The transverse-field Ising model on a polyhedron of 6 triangles and 3 quadrilaterals, at Γ = 1.5

With Pauli matrices on 8 sites, H = C − Γ Σ Xᵢ and C = Σ J ZᵢZⱼ over 15 bonds:
J = 2 on 5–6, 7–8
J = 1 on 1–2, 1–4, 2–3, 2–7, 3–4, 4–5, 6–8
J = −1 on 1–7, 2–6, 3–5, 4–8, 5–8, 6–7
Bound the lowest energy E₀.

Bounds are rounded outwards (lower ones down, upper ones up), and the values g(b) are rounded down before they are summed. Errors come from the printed bounds.

C is least, −11, in 6 configurations, such as {1,3,6,7} down, which frustrates 2–6, 3–5, 4–5. So −11 − 8×1.5 = −23 ≤ E₀ ≤ −12, the energy with every X = 1. Give each site half of its bonds' energy, of size at most ½Σ|J|. Xᵢ anticommutes with that, so E₀ ≥ −2×√(1.5² + 1.5²) − 2×√(1.5² + 2²) − 4×√(1.5² + 2.5²) ≥ −20.905. That ignores frustration. Sharing out only 0.6C, and bounding the rest by C's minimum, E₀ ≥ −0.4×11 − 2×√(1.5² + 0.9²) − 2×√(1.5² + 1.2²) − 4×√(1.5² + 1.5²) ≥ −20.226.

No off-diagonal element is positive, so E₀ ≥ min Hψ/ψ over configurations, for any ψ > 0 (Barta). Take ψ = r^(C/2) with r = 0.758. If flipping site i raises C by 2bᵢ, then Hψ/ψ = Σ g(bᵢ) with g(b) = −b/2 − 1.5×0.758ᵇ, which is at least −2.876 at b = 5, −2.496 at 4, −2.154 at 3, −1.862 at 2, −1.637 at 1, −1.5 at 0, −1.479 at −1, −1.611 at −2, −1.945 at −3, −2.544 at −4, −3.495 at −5. The worst configuration at each value of C:
C | configurations | down spins of the worst | Hψ/ψ
−11 | 6 | {1,3,6,7} | 2g(5) + 2g(3) + 2g(2) + 2g(1) ≥ −17.058
−9 | 12 | {1,6,7} | 2g(5) + 3g(3) + 2g(0) + g(−1) ≥ −16.693
−7 | 8 | {2,6,7} | 2g(5) + g(3) + g(2) + 2g(1) + g(−1) + g(−2) ≥ −16.132
−5 | 20 | {1,3,5} | g(4) + 3g(3) + g(2) + g(1) + 2g(−3) ≥ −16.347
−3 | 34 | {6,7} | g(5) + 3g(3) + g(−1) + 2g(−2) + g(−3) ≥ −15.984
−1 | 34 | {4,6} | g(5) + g(2) + 3g(1) + g(−1) + g(−3) + g(−4) ≥ −15.617
1 | 54 | {1,3,5,6} | g(4) + g(3) + g(1) + g(0) + 2g(−1) + g(−3) + g(−5) ≥ −16.185
3 | 50 | {1,3,4,5} | g(3) + g(2) + 2g(1) + g(−1) + g(−3) + g(−4) + g(−5) ≥ −16.753
5 | 16 | {1,4,5} | g(3) + g(0) + 3g(−1) + g(−2) + g(−3) + g(−5) ≥ −15.142
7 | 10 | {1,5,6} | g(2) + g(1) + g(−1) + g(−2) + 3g(−3) + g(−5) ≥ −15.919
9 | 10 | {4,5,6} | g(1) + g(0) + g(−1) + 3g(−3) + g(−4) + g(−5) ≥ −16.49
11 | 2 | {1,4,5,6} | 2g(−1) + 2g(−2) + 2g(−3) + 2g(−5) ≥ −17.06
So Barta's bound is E₀ ≥ −17.06.

The eigenvector certifies −16.00579 ≤ E₀ ≤ −16.00578. It has mean X ≈ 0.70, and weight ≈ 0.32 on the 6 minima of C. Optimized Barta and Rayleigh bounds, with sizes counted after symmetry, and errors from that upper end relative to the 4.00578 that it gains below −12:
  log ψ ∝ C (1 parameter): −17.056 (26%) and −15.909 (2.4%)
  a weight per bond (8 parameters): −16.663 (16%) and −15.931 (1.9%)
  + ZᵢZⱼ at distance 2 (16 parameters): −16.119 (2.8%) and −15.9989 (0.17%)
  + any function of each bᵢ (25 parameters): −16.069 (1.6%) and −16.0039 (0.047%)
Minimizing ⟨H⟩ subject only to ⟨O†O⟩ ≥ 0 needs no enumeration. It gives −16.747 (19%; 52 moments) with O spanned by 1 and single Paulis, −16.682 (17%; 127 moments) with bond ZZ too and −16.022 (0.40%; 841 moments, 0.6 s) with all bond strings.

The two simple lower bounds at other fields, each retuned, with wC shared out among the sites and the rest bounded by C's minimum:
Γ | w | anticommutation ≥ | r | Barta ≥ | E₀ ≤
0.25 | 0.1 | −12.54 | 0.504 | −11.46 | −11.17
1 | 0.4 | −17.16 | 0.695 | −14.36 | −13.47
3 | 1 | −29.54 | 0.855 | −27.01 | −25.96
10 | 1 | −81.86 | 0.9515 | −80.98 | −80.54